¹⁹O in the p1/2–s1/2–d5/2 shell model with a Gaussian force, spin 5/2

¹⁹O is modelled as two protons and five neutrons outside an inert ¹²C core, in the finite basis of the orbits 0p1/2, 1s1/2 and 0d5/2 at ε = 0, 3.1 and 3.9 MeV. They interact only through the force v exp(−r₁₂²/(0.8 b)²), for oscillator orbitals of length b, with v = −48, −32, −8 and 20 MeV in triplet-even, singlet-even, triplet-odd and singlet-odd states. Bound E, the lowest of the 302 levels with spin I = 5/2 and either parity.

Bounds are rounded outwards (lower ones down, upper ones up). Gaps come from the printed numbers, and each set of other percentages is rounded to sum to 100%, counting any unlisted rest.

Diagonal elements of the interaction V, in MeV:
p1/2–p1/2, J = 0, 1: −1.38, −2.32
p1/2–s1/2, J = 0, 1: −2.72, −1.58 (T = 0) and −0.28, −0.79 (T = 1)
p1/2–d5/2, J = 2, 3: −2.52, −1.97 (T = 0) and −0.24, −1.06 (T = 1)
s1/2–s1/2, J = 0, 1: −1.65, −2.47
s1/2–d5/2, J = 2, 3: −0.57, −2.08 (T = 0) and −0.90, −0.17 (T = 1)
d5/2–d5/2, J = 0…5: −1.98, −1.19, −0.71, −1.04, −0.40, −2.24
Between J = 0 pairs in p1/2, s1/2, d5/2, V ≈ [−1.38, −0.35, −1.14; −0.35, −1.65, −0.61; −1.14, −0.61, −1.98].

Average over all determinants of protons (p1/2)², neutrons (p1/2)² (s1/2)² (d5/2)¹. Pair counts times means of the unrounded V, isospin 0 then 1, are 3·(−2.322) + 3·(−1.376) for p1/2–p1/2, 2·(−1.866) + 6·(−0.663) for p1/2–s1/2, 1·(−2.196) + 3·(−0.717) for p1/2–d5/2, 1·(−1.646) for s1/2–s1/2 and 2·(−0.476) for s1/2–d5/2. With Σε = 10.1, this centroid, taken without regard to spin, is −15.65.

H is the sum over 21 pairs of V + (ε₁ + ε₂)/6, whose lowest eigenvalues, with their (J, T), are at least −2.927 (1⁺, 0), −2.452 (0⁺, 1), −2.204 (0⁻, 0) and −1.869 (2⁻, 0). So E ≥ 21·(−2.927) ≥ −61.47. By Sasaki's bound one pair state holds at most (7 − 1)/2 = 3 pairs, so filling the multiplets gives E ≥ 9·(−2.927) + 9·(−2.452) + 3·(−2.204) ≥ −55.03.

Minimizing ⟨H⟩ over two-body density matrices that obey necessary conditions gives a lower bound. Coupled to good angular momentum, the matrix has 30 entries, with ⟨I²⟩ = 35/4 (which fixes the spin only on average) and ⟨T²⟩ ≥ 15/4. D, Q and G require ⟨O†O⟩ ≥ 0 for O = aa, a†a† and a†a, and T1 and T2 require ⟨O†O + OO†⟩ ≥ 0 for a†a†a† and a†a†a, in blocks labelled by the rank, parity and isospin of O. Where a row's optimum clearly violates a block not yet imposed, one is named. The last row gives up isospin averaging, to fix exactly Z = 2 valence protons.
conditions | blocks, largest size | E ≥ | gap | violated eigenvalue | time
D | 16, 3 | −44.55 | 832% | G(1⁺, 0): −4.0 | 20 ms
DQ | 32, 3 | −42.31 | 765% | G(1⁺, 0): −2.6 | 40 ms
DG | 36, 3 | −18.35 | 52% | Q(1⁺, 0): −0.020 | 40 ms
DQG | 52, 3 | −18.34 | 52% | T2(3/2⁻, 1/2): −0.085 | 50 ms
+T1 | 75, 8 | −18.17 | 47% | T2(3/2⁻, 1/2): −0.061 | 80 ms
+T2 | 102, 24 | −17.60 | 30% | – | 0.2 s
+sharp Z | 110, 48 | −16.96 | 11% | – | 1 s
From above, diagonalization in the better parity sector (529 states, 40 ms) gives −16.60. So −16.96 ≤ E ≤ −16.60 MeV, with the lower bound from the +sharp Z row, whose own certificate isn't printed. Gaps to that upper bound are shares of 3.36 MeV, the depth of V's lowest eigenvalue.

In the trial state, the DQG certificate's squares make up its gap of 1.74 MeV (G 81%, D 18%, Q 1%). Of its 20 G blocks, these matter most. Listed, from unrounded values, are the lowest eigenvalue at the DQ optimum, the MeV lost if the block is dropped, its squares' value in the trial state, and the main transitions in its leading square.
block | eigenvalue | loss | value | transitions
(1⁺, 0) | −2.62 | 2.2 | 0.07 | 92% s1/2→s1/2, 8% d5/2→d5/2
(2⁻, 0) | −1.01 | 0.95 | 0.06 | 99% d5/2→p1/2
(3⁻, 0) | −1.07 | 0.72 | 0.28 | 90% d5/2→p1/2, 10% p1/2→d5/2
(3⁺, 0) | −0.87 | 0.46 | 0.42 | 56% d5/2→d5/2, 37% d5/2→s1/2, 7% s1/2→d5/2
(0⁻, 0) | −2.17 | 0.43 | 0.08 | 99% s1/2→p1/2
(1⁻, 0) | −2.22 | 0.41 | 0.10 | 93% s1/2→p1/2, 7% p1/2→s1/2
(2⁻, 1) | −0.12 | 0.10 | 0.20 | 94% d5/2→p1/2, 6% p1/2→d5/2
(1⁺, 1) | −0.64 | 0.083 | 0.15 | 87% p1/2→p1/2, 12% d5/2→d5/2

The orbits' occupations (uncertified), and the number of pairs in the fullest J = 0 isotriplet:
optimum | p1/2 | s1/2 | d5/2 | pairs
DQ | 2.54 | 1.46 | 3.00 | 14.97
DQG | 3.54 | 1.63 | 1.83 | 2.86
+T1 | 3.55 | 1.58 | 1.87 | 2.90
+T2 | 3.69 | 1.64 | 1.67 | 2.79
diagonalization | 3.87 | 1.69 | 1.44 | 2.89

The lowest level of each of these spins, with the same H, has these two lower bounds and upper bound:
I | DQG | +T2, proton number fixed exactly | E ≤
1/2 | −18.79 | −17.66 | −16.35
3/2 | −18.64 | −17.42 | −15.76
5/2 | −18.34 | −16.96 | −16.60
7/2 | −17.90 | −16.23 | −15.25
9/2 | −17.23 | −15.02 | −14.36
11/2 | −16.29 | −13.48 | −11.39
13/2 | −15.05 | −11.59 | −9.83
These figures can't order I = 1/2 or 3/2 against I = 5/2. Above the I = 5/2 level, I = 7/2 lies at 0.37 to 1.71, I = 9/2 lies at 1.58 to 2.60 and I = 11/2 lies at 3.12 to 5.57 MeV, and I = 13/2 lies above it too.